Quantum Max Cut on a graph with 10 vertices and 21 edges

On 10 qubits, hᵢⱼ = (1 − SWAPᵢⱼ)/2 projects on a singlet. Bound the top eigenvalue λ of Σ hᵢⱼ over the 21 edges 1–2, 1–4, 1–6, 2–3, 2–5, 2–8, 2–10, 3–4, 3–6, 4–5, 4–7, 4–9, 5–6, 5–7, 5–9, 6–7, 6–9, 7–8, 7–10, 8–9, 9–10.

Bounds are rounded outwards (lower ones down, upper ones up). Percentages come from the printed bounds, and the share of λ that the matching achieves is rounded down.

Any state's score bounds λ from below. A maximum cut, {1,3,5,8,10} | {2,4,6,7,9}, misses 4–7, 4–9, 6–7, 6–9, and scores 17/2 as a product state. Singlets on the matching 1–4, 2–10, 3–6, 5–7, 8–9 leave 1/4 on the other edges, and score 5 + 16/4 = 9.

From above, a star of d edges has Σh ≤ (d+1)/2, so the positive parts of 2⟨h⟩ − 1 form a fractional matching. Its dual, yᵢ + yⱼ ≥ 1 with y = 1 on {2,4,6,7,9} (0 elsewhere), gives λ ≤ (21 + 5)/2 = 13.

Squares of Hermitian operators are nonnegative, and expand by h² = h and {hᵢⱼ, hᵢₖ} = (hᵢⱼ + hᵢₖ − hⱼₖ)/2. Images are under the 32 symmetries generated by (8 10), (7 9), (4 6), (1 3) and (1 8)(3 10)(4 7)(6 9).
  (3 − (h₁,₂ + h₂,₃ + h₂,₅ + h₂,₈ + h₂,₁₀))² = 9 − 3(h₁,₂ + h₂,₃ + h₂,₅ + h₂,₈ + h₂,₁₀) − 0.5(h₁,₃ + h₁,₅ + h₁,₈ + h₁,₁₀ + h₃,₅ + h₃,₈ + h₃,₁₀ + h₅,₈ + h₅,₁₀ + h₈,₁₀), weight 101
  (6 − 3(h₁,₄ + h₃,₄) − 2h₄,₅ − (h₄,₇ + h₄,₉))² = 36 − 16.5(h₁,₄ + h₃,₄) − 12h₄,₅ − 6.5(h₄,₇ + h₄,₉) − 4.5h₁,₃ − 3(h₁,₅ + h₃,₅) − 1.5(h₁,₇ + h₁,₉ + h₃,₇ + h₃,₉) − (h₅,₇ + h₅,₉) − 0.5h₇,₉, weight 8, 4 images
  (9 − 4(h₁,₄ + h₃,₄) − 3h₄,₅ − 2(h₄,₇ + h₄,₉))² = 81 − 34(h₁,₄ + h₃,₄) − 27h₄,₅ − 19(h₄,₇ + h₄,₉) − 8h₁,₃ − 6(h₁,₅ + h₃,₅) − 4(h₁,₇ + h₁,₉ + h₃,₇ + h₃,₉) − 3(h₅,₇ + h₅,₉) − 2h₇,₉, weight 5, 4 images
  (2 − (h₄,₅ + h₅,₆ + h₅,₇ + h₅,₉))² = 4 − 1.5(h₄,₅ + h₅,₆ + h₅,₇ + h₅,₉) − 0.5(h₄,₆ + h₄,₇ + h₄,₉ + h₆,₇ + h₆,₉ + h₇,₉), weight 17
The weighted sum is ≥ 0, with constant 101×9 + 4×8×36 + 4×5×81 + 17×4 = 3749. Dropping non-edges, each coefficient of −h should reach 303:
  1–2, 2–3, 2–8, 2–10: 101×3 = 303
  8 edges like 1–4: 8×16.5 + 5×34 = 302, short by 1 each
  2–5: 101×3 = 303
  4–5, 5–6, 5–7, 5–9: 8×12 + 2×8×1 + 5×27 + 2×5×3 + 17×1.5 = 302.5, short by 0.5 each
  4–7, 4–9, 6–7, 6–9: 2×8×6.5 + 2×5×19 + 17×0.5 = 302.5, short by 0.5 each
Since h ≤ 1, λ ≤ (3749 + 12)/303 < 12.4126.

Diagonalization certifies 11.45024 ≤ λ ≤ 11.45025. Measured from the lower end, the stars are 14% off and these squares 8.4%. At level k of a hierarchy, a semidefinite program finds the best sum of squares of degree-k polynomials in Paulis or swaps:
  Pauli level 1 (11 moments): λ ≤ 16.9585, 48% off
  swap level 1 (84 moments): λ ≤ 11.5652, 1.0% off
  Pauli level 2 (84 moments, 0.1 s): λ ≤ 11.5186, 0.60% off
  swap level 1 plus products of two edges (243 moments, 0.4 s): λ ≤ 11.45025, <0.001% off

Uncertified ⟨h⟩ at swap level 1 (in brackets, the top eigenstate), for one edge of each symmetry class: 0.50 (0.47) on 1–2, 0.67 (0.70) on 1–4, 0.68 (0.74) on 2–5, 0.46 (0.47) on 4–5, 0.41 (0.33) on 4–7. The relaxation puts 12.022 on the 36 pairs within {1,2,3,4,6…10}, where a total spin ≥ 1/2 allows (9 − 1)(9 + 3)/8 = 12. That constraint alone gives 11.5643, closing 1% of the gap.

Total spin 5 scores 0. For each lower total spin S, the top eigenvalue, and its bound from swap level 1 with ⟨hS²⟩ = S(S+1)⟨h⟩ imposed:
  S = 4, irrep [9,1], dimension 10 − 1 = 9: x/2 ≈ 3.914, where x² − 10x + 17 = 0; bound 3.915
  S = 3, irrep [8,2], dimension 45 − 10 = 35: 7.063; bound 7.219
  S = 2, irrep [7,3], dimension 120 − 45 = 75: 9.538; bound 9.713
  S = 1, irrep [6,4], dimension 210 − 120 = 90: 11.063; bound 11.202
  S = 0, irrep [5,5], dimension 252 − 210 = 42: 11.450; bound 11.506
Only S = 0 has a bound reaching λ.

By the printed squares alone, the matching achieves 9/12.4126 ≥ 72.5% of λ.